Certified correlations of the spin-(1, 1, ½) Heisenberg chain of edge-sharing pentagons

Each cell n ∈ ℤ has spins aₙ, bₙ and cₙ of lengths 1, 1 and ½ (ħ = 1), and

H = Σₙ [aₙ·bₙ₊₁ + 0.25 (bₙ·cₙ + cₙ·aₙ₊₁) + aₙ·bₙ].

Bound the mean of O = aₙ·bₙ, averaged over n, in every ground state, and then other correlations.

Bounds, including those on probabilities, are rounded outwards (lower ones down, upper ones up). Widths and probabilities come from the printed bounds.

The spectrum of O runs from −2 to 1. A matrix-product state of bond dimension χ = 48 has energy at most U = −2.8389 per cell. A ground state of H is a trial state for H + tΣₙO, so if that operator's energy is at least L(t), then t⟨O⟩ ≥ L(t) − U.

For t = 2, that operator is the sum of the translates of

K = a₁·b₂ + 0.25 b₁·c₁ + 0.25 c₁·a₂ + 1.5 a₁·b₁ + 1.5 a₂·b₂.

The lowest sectors of K begin at −6.474 for total spin ½, −5.429 for 3/2 and −3.325 for 5/2. So ⟨O⟩ ≥ (−6.474 + 2.8389)/2 ≥ −1.818.

For t = −0.5, take

K = a₁·b₂ + 0.25 b₁·c₁ + 0.25 c₁·a₂ + 0.25 a₁·b₁ + 0.25 a₂·b₂.

The lowest sectors of K begin at −2.510 for total spin ½, −2.438 for 3/2 and −1.830 for 5/2. The lowest is a root of 256λ⁴ + 1088λ³ + 972λ² − 697λ − 829. So ⟨O⟩ ≤ (−2.510 + 2.8389)/(−0.5) ≤ −0.657.

Averaged over translations, any state's density matrix on the consecutive sites a₁, b₁, c₁, a₂, b₂, c₂, a₃, b₃ (written a₁…b₃) has equal marginals on its first and last five spins. Minimizing the energy over all such matrices, at round values of t picked with hindsight from the optimization below, gives:

t | L(t) | ⟨O⟩
−1 | −2.139 | ≤ −0.699
−0.5 | −2.337 | ≤ −1.003
−0.2 | −2.6395 | ≤ −0.997
0.2 | −3.1965 | ≥ −1.788
0.5 | −3.658 | ≥ −1.639
1 | −4.496 | ≥ −1.658

With t optimized for each side, and shown rounded, the interval closes as follows. Each row rests on separate certificates, which are not printed. Widths are fractions of the operator's spectral range.

best cluster tried of each length, by L(0) | L(0) | best t (lower, upper) | ⟨O⟩ | width | time
a₁…b₂ | −3.077 | 1.43, −0.607 | −1.810 to −0.698 | 37% | 0.1 s
a₁…c₂ | −3.042 | 1.43, −0.5639 | −1.810 to −0.741 | 36% | 0.2 s
a₁…a₃ | −2.989 | 0.97, −0.464 | −1.688 to −0.825 | 29% | 0.2 s
a₁…b₃ | −2.909 | 0.595, −0.322 | −1.636 to −1.067 | 19% | 2 s

Without any U, a₁…b₃ allows −2 to 1; with U = −2.023 (χ = 1), −2 to 0.112; with U = −2.475 (χ = 2), −1.916 to −0.381; with U = −2.703 (χ = 4), −1.787 to −0.732; with U = −2.823 (χ = 8), −1.660 to −1.019.

The same method bounds other means. The last two columns, from the density matrix that gives L(0) and from the trial state, are uncertified.

operator | spectral range | proved on a₁…b₃ | width | at L(0) | trial state
aₙ·bₙ₊₁ | 3 | −1.650 to −1.129 | 17% | −1.406 | −1.378
bₙ·cₙ | 1.5 | −0.555 to 0.378 | 62% | −0.201 | −0.155
aₙ·bₙ | 3 | −1.636 to −1.067 | 19% | −1.402 | −1.383
(aₙ·bₙ)² | 3 | 1.973 to 2.975 | 33% | 2.404 | 2.325
aₙ·cₙ | 1.5 | −0.396 to 0.382 | 52% | 0.048 | 0.049
bₙ·aₙ₊₁ | 3 | −1.105 to −0.108 | 33% | −0.648 | −0.509
aₙ·aₙ₊₁ | 3 | 0.513 to 0.963 | 15% | 0.787 | 0.714
cₙ·cₙ₊₁ | 1 | −0.75 to 0.25 | 100% | 0.142 | 0.060
bₙ·cₙ₊₁ | 1.5 | −0.976 to 0.476 | 97% | −0.420 | −0.111

These averages over n have consequences. The spins aₙ and bₙ₊₁ are entangled for at least some n, as −1.129 < −1, the limit for separable states. The spins bₙ and cₙ add up to ½ with mean probability 8.1 to 70.4%. The spins aₙ and bₙ are entangled for at least some n, as −1.067 < −1. The signs of ⟨bₙ·cₙ⟩, ⟨aₙ·cₙ⟩, ⟨cₙ·cₙ₊₁⟩ and ⟨bₙ·cₙ₊₁⟩ stay open.